A particle in a convex heptagon

The vertices are A(0, 0), B(7, 0), C(8, 4), D(6, 5), E(5, 5), F(1, 2) and G(0, 1). Bound the lowest eigenvalue λ of the continuum −∇² with hard walls.

Bounds are rounded outwards (lower ones down, upper ones up), and mean energies are rounded up. Gaps and errors come from the printed bounds.

Each side has a linear function d that vanishes on it, and a point's distance from it is d/|∇d|.

side | function | length | value at (5, 2) | length/distance
AB | d₁ = y | 7 | 2 | 7/2
BC | d₂ = y + 28 − 4x | √17 | 10 | 17/10
CD | d₃ = 16 − x − 2y | √5 | 7 | 5/7
DE | d₄ = 5 − y | 1 | 3 | 1/3
EF | d₅ = 3x + 5 − 4y | 5 | 12 | 25/12
FG | d₆ = x + 1 − y | √2 | 4 | 1/2
GA | d₇ = x | 1 | 5 | 1/5

The area is S = 27.5, the perimeter P = 21.773, and the last column adds up to Q = 9.0310. As 13d₁ + 3d₂ + 4d₅ = 104, the inradius is R ≤ 104/(13 + 3√17 + 20) ≤ 2.293. With j = 2.4048255… the first zero of J₀, the classical inequalities for convex regions give:

name | inequality | bound
Hersch | λ ≥ (π/2R)² | 0.4692
Makai | λ ≥ (πP/4S)² | 0.3866
Faber–Krahn | λ ≥ πj²/S | 0.6606
Pólya–Szegő | λ ≤ j²Q/2S | 0.9496
Pólya | λ ≤ (πP/2S)² | 1.547

Next, |∇ψ|² = (1/3)(∂xψ)² + (2/21)(∂xψ + 3∂yψ)² + (1/7)(2∂xψ − ∂yψ)². The longest chords in these directions are (29/4)×(1, 0) (between G and (29/4, 1)), (5/3)×(1, 3) (between E and (10/3, 0)) and (13/5)×(2, −1) (between B and (9/5, 13/5)). On a chord t×v, the squared derivative along v costs at least π²/t², so λ ≥ π²(16/2523 + 6/175 + 25/1183) ≥ 0.6095.

Barta's bound is the infimum of −∇²φ/φ for a positive φ. With φ = d₁^0.85 d₂^0.75 d₃^0.5 d₄^0.05 d₅^0.9 d₆^0.05 d₇^0.6 that ratio is

0.1275/d₁² + 3.1875/d₂² + 1.25/d₃² + 0.0475/d₄² + 2.25/d₅² + 0.095/d₆² + 0.24/d₇² − 1.275/(d₁d₂) + 1.7/(d₁d₃) + 0.085/(d₁d₄) + 6.12/(d₁d₅) + 0.085/(d₁d₆) − 1.5/(d₂d₃) + 0.075/(d₂d₄) + 21.6/(d₂d₅) + 0.375/(d₂d₆) + 3.6/(d₂d₇) − 0.1/(d₃d₄) − 4.5/(d₃d₅) − 0.05/(d₃d₆) + 0.6/(d₃d₇) − 0.36/(d₄d₅) − 0.005/(d₄d₆) − 0.63/(d₅d₆) − 3.24/(d₅d₇) − 0.06/(d₆d₇).

Exact Bernstein coefficients on 35 triangles show it to be at least 0.56. At (4.9, 2.5), where d = (2.5, 10.9, 6.1, 2.5, 9.7, 3.4, 4.9), it is 0.5620. This bound is below Faber–Krahn's.

Crouzeix–Raviart elements prove λ₂ ≥ 1.59, so Temple's bound is mean − variance/(1.59 − mean). The trial states are d₁d₂d₃d₄d₅d₆d₇ times a polynomial. The mean energy and variance below belong to the polynomial that is best for Temple, and Rayleigh's upper bound has its own.

degree | terms | mean | variance | Temple | Rayleigh | gap/Rayleigh | time
0 | 1 | 1.353 | 1.85 | no bound | 1.353 | – | 5 ms
1 | 3 | 1.03783 | 0.42137 | 0.2747 | 0.9971 | 72% | 6 ms
2 | 6 | 0.9588 | 0.309 | 0.4692 | 0.8990 | 48% | 8 ms
4 | 15 | 0.9327 | 0.2554 | 0.5441 | 0.8406 | 35% | 10 ms
6 | 28 | 0.9040 | 0.209 | 0.5993 | 0.8250 | 27% | 20 ms
8 | 45 | 0.8744 | 0.15093 | 0.6634 | 0.8204 | 19% | 40 ms

Lehmann–Goerisch with 951 quintic finite-element functions gives 0.8177008 ≤ λ ≤ 0.8177011. Measured from the latter, Temple's error at degree 8 is about 57 times Rayleigh's. At F, with 171.9°, ψ grows as r^1.05, but these polynomials as r².